Three qubits on a chain with XY exchange, and one mode with transverse coupling

With Pauli matrices X, Y, Z and an untruncated oscillator a, in units of a's quantum,
H = Z₁ + Z₂ + Z₃ + 0.25(X₁X₂ + Y₁Y₂ + X₂X₃ + Y₂Y₃) + a†a + (0.4(X₁ + X₃) − 0.8X₂)(a + a†).
Bound the ground energy E from below, by sums of squares and by constraints on the ground state's moments.

Bounds are rounded outwards (lower ones down, upper ones up). Gaps and percentages come from the printed numbers, unless stated otherwise.

H is real and commutes with Z₁Z₂Z₃(−1)^(a†a) and the relabelling (3 → 1, 1 → 3). A Ritz state with up to 16 quanta gives E ≤ −3.93411, which is S ≈ 0.934 below the uncoupled level at −3.000. Dropping the square A†A with A = 0.4(X₁ + X₃) − 0.8X₂ + a leaves −0.96 + Z₁ + Z₂ + Z₃ + 0.89(X₁X₂ + X₂X₃) + 0.25(Y₁Y₂ + Y₂Y₃) − 0.32X₁X₃, so E ≥ −4.2912, a gap of 0.38 S.

Any other squares A†A may be dropped too, if what remains acts on the qubits alone. Letting A combine a, a† and qubit operators of the same symmetry gives −3.9906, closing 84% of that gap. Further terms in A, the best pair first, with the runners-up in brackets:
X₁X₃a and X₁X₃a†: −3.9630, 92% closed (in their place, the pair with Z₂a would reach about −3.9676 and that with Z₁Z₃a −3.9677).
(X₁X₂a + X₂X₃a) and (X₁X₂a† + X₂X₃a†): −3.9470, 96% closed (in their place, the pair with Z₂a would reach about −3.9518 and that with X₁Z₂X₃a −3.9518).
Z₂a and Z₂a†: −3.9420, 98% closed (in their place, the pair with X₁Z₂X₃a would reach about −3.9420 and that with (i(X₁Y₂a + Y₂X₃a)) −3.9430).

Pruned and rounded, such a certificate is H = R + Σ Qᵢⱼvᵢ†vⱼ, with Q positive semidefinite and given by its lower triangle:
v = (X₁ + X₃, i(Y₁ + Y₃), X₂, iY₂, X₁Z₂ + Z₂X₃, i(Y₁Z₂ + Z₂Y₃), X₁Z₃ + Z₁X₃, Y₁X₂Y₃, a, a†),
Q = [0.324; −0.225, 0.165; −0.26, 0.13, 0.668; 0.258, −0.186, −0.149, 0.216; 0.106, −0.088, 0.04, 0.101, 0.071; −0.071, 0.051, 0.041, −0.059, −0.028, 0.018; 0.087, −0.072, 0.033, 0.083, 0.057, −0.023, 0.049; −0.066, 0.055, −0.025, −0.063, −0.043, 0.017, −0.035, 0.029; 0.254, −0.112, −0.774, 0.129, −0.073, −0.035, −0.06, 0.046, 0.913; 0.146, −0.112, −0.026, 0.129, 0.073, −0.035, 0.06, −0.046, 0, 0.087].
Expanding reproduces H's terms with oscillators, here up to adjoints and relabelling:
X₁a: 0.254 + 0.146 = 0.4
X₂a: −0.774 − 0.026 = −0.8
a†a: 0.913 + 0.087 = 1
iY₁a: 0.112 − 0.112 = 0
iY₂a: −0.129 + 0.129 = 0
X₁Z₂a: −0.073 + 0.073 = 0
iY₁Z₂a: 0.035 − 0.035 = 0
X₁Z₃a: −0.06 + 0.06 = 0
Y₁X₂Y₃a: 0.046 − 0.046 = 0
What remains is R = −2.254 + 0.32(Z₁ + Z₃) + 0.074Z₂ + 0.568(X₁X₂ + X₂X₃) + 0.506(Y₁Y₂ + Y₂Y₃) − 0.432(Z₁Z₂ + Z₂Z₃) − 0.502X₁X₃ − 0.414Y₁Y₃ − 0.288Z₁Z₃ + 0.004(X₁X₂Z₃ + Z₁X₂X₃) − 0.332X₁Z₂X₃ − 0.086(Y₁Y₂Z₃ + Z₁Y₂Y₃) − 0.33Y₁Z₂Y₃ − 0.092Z₁Z₂Z₃, whose lowest eigenvalue gives E ≥ −4.034. This short version closes 72% of the first gap.

Allowing every A that is linear in the oscillator is the same as minimizing ⟨H⟩ over moments of degree 2 with all ⟨A†A⟩ ≥ 0, and gives −3.9378. An eigenstate also has ⟨[H, O]⟩ = 0, which that optimum violates. Of the most violated cases, these four gain most, with shares from unrounded bounds:
[H, X₁X₂a²] = 1.6X₁a − 0.8X₂a − 0.8X₁X₂X₃a − 2X₁X₂a² + 2i(X₁Y₂a² + Y₁X₂a²) − 0.5iX₁Z₂Y₃a² has the mean 0.055. Imposed alone, it closes 5.5% of what is left.
[H, X₁X₃a²] = −0.8(X₁a + X₃a) + 1.6X₁X₂X₃a − 2X₁X₃a² + 2i(X₁Y₃a² + Y₁X₃a²) − 0.5i(X₁Y₂Z₃a² + Z₁Y₂X₃a²) has the mean −0.065. Imposed alone, it closes 4.3% of what is left.
[H, X₁Z₃a] = −0.4Z₃ − 0.4iX₁Y₃ + 0.8X₁X₂Z₃ − X₁Z₃a + 2iY₁Z₃a − 0.5i(X₁X₂Y₃a − X₁Y₂X₃a + Z₁Y₂Z₃a) − 0.8i(X₁Y₃a² + X₁Y₃a†a) has the mean 0.0090. Imposed alone, it closes 1.1% of what is left.
[H, X₂a] = 0.8 − 0.4(X₁X₂ + X₂X₃) − X₂a + 2iY₂a − 0.5i(Y₁Z₂a + Z₂Y₃a) has the mean −0.0070. Imposed alone, it closes under 1% of what is left.
A ground state has ⟨O†[H, O]⟩ ≥ 0 as well, since O cannot lower its energy. One case limits the fourth moment:
O = a²: ⟨0.8(X₁a†²a + X₃a†²a) − 1.6X₂a†²a + 2a†²a²⟩ ≤ 0.

In the table O runs over the products whose commutator fits the degree, and ⟨Oᵢ†[H, Oⱼ]⟩ is a positive matrix. A row keeps the bound from a subset of its constraints if that came out higher.
constraints | moments | lower bound | gap/S | time
degree 2: squares | 67 | −3.9378 | 0.0040 | 30 ms
and [H, O] | 67 | −3.93497 | 9.2e-4 | 40 ms
and O†[H, O] | 67 | −3.93497* | 9.2e-4 | 0.2 s
degree 4: squares alone | 161 | −3.9378 | 0.0040 | 0.2 s
and O†[H, O] for O = a² | 161 | −3.9369 | 0.0030 | 0.1 s
and [H, O] | 161 | −3.93441 | 3.2e-4 | 0.2 s
and O†[H, O] | 161 | −3.93441* | 3.2e-4 | 4 s
*Proved, but the solver was too inaccurate to tell whether these constraints give more.
Squares of degree 4 alone gain nothing, as their quartic terms cannot cancel. The solver's residuals are bounded with the ground state's ‖aᵏψ‖ ≤ 1.6ᵏ, which follows from taking those powers for O. Maximizing ⟨H⟩ under the last row's constraints gives E ≤ −3.9300 with no trial state.

With ⟨H⟩ held below the Ritz bound, the sixth row encloses these moments of the equal mixture of ground states:
moment | first row's optimum (uncertified) | proved
⟨Z₁⟩ | −0.651 | [−0.653, −0.649]
⟨Z₂⟩ | −0.432 | [−0.437, −0.430]
⟨X₁X₂⟩ | −0.660 | [−0.658, −0.652]
⟨Y₁Y₂⟩ | −0.027 | [−0.033, −0.030]
⟨X₁a⟩ | −1.020 | [−1.017, −1.007]
⟨X₂a⟩ | 1.191 | [1.173, 1.183]
⟨a²⟩ | 1.769 | [1.74, 1.76]
⟨a†a⟩ | 1.677 | [1.63, 1.66]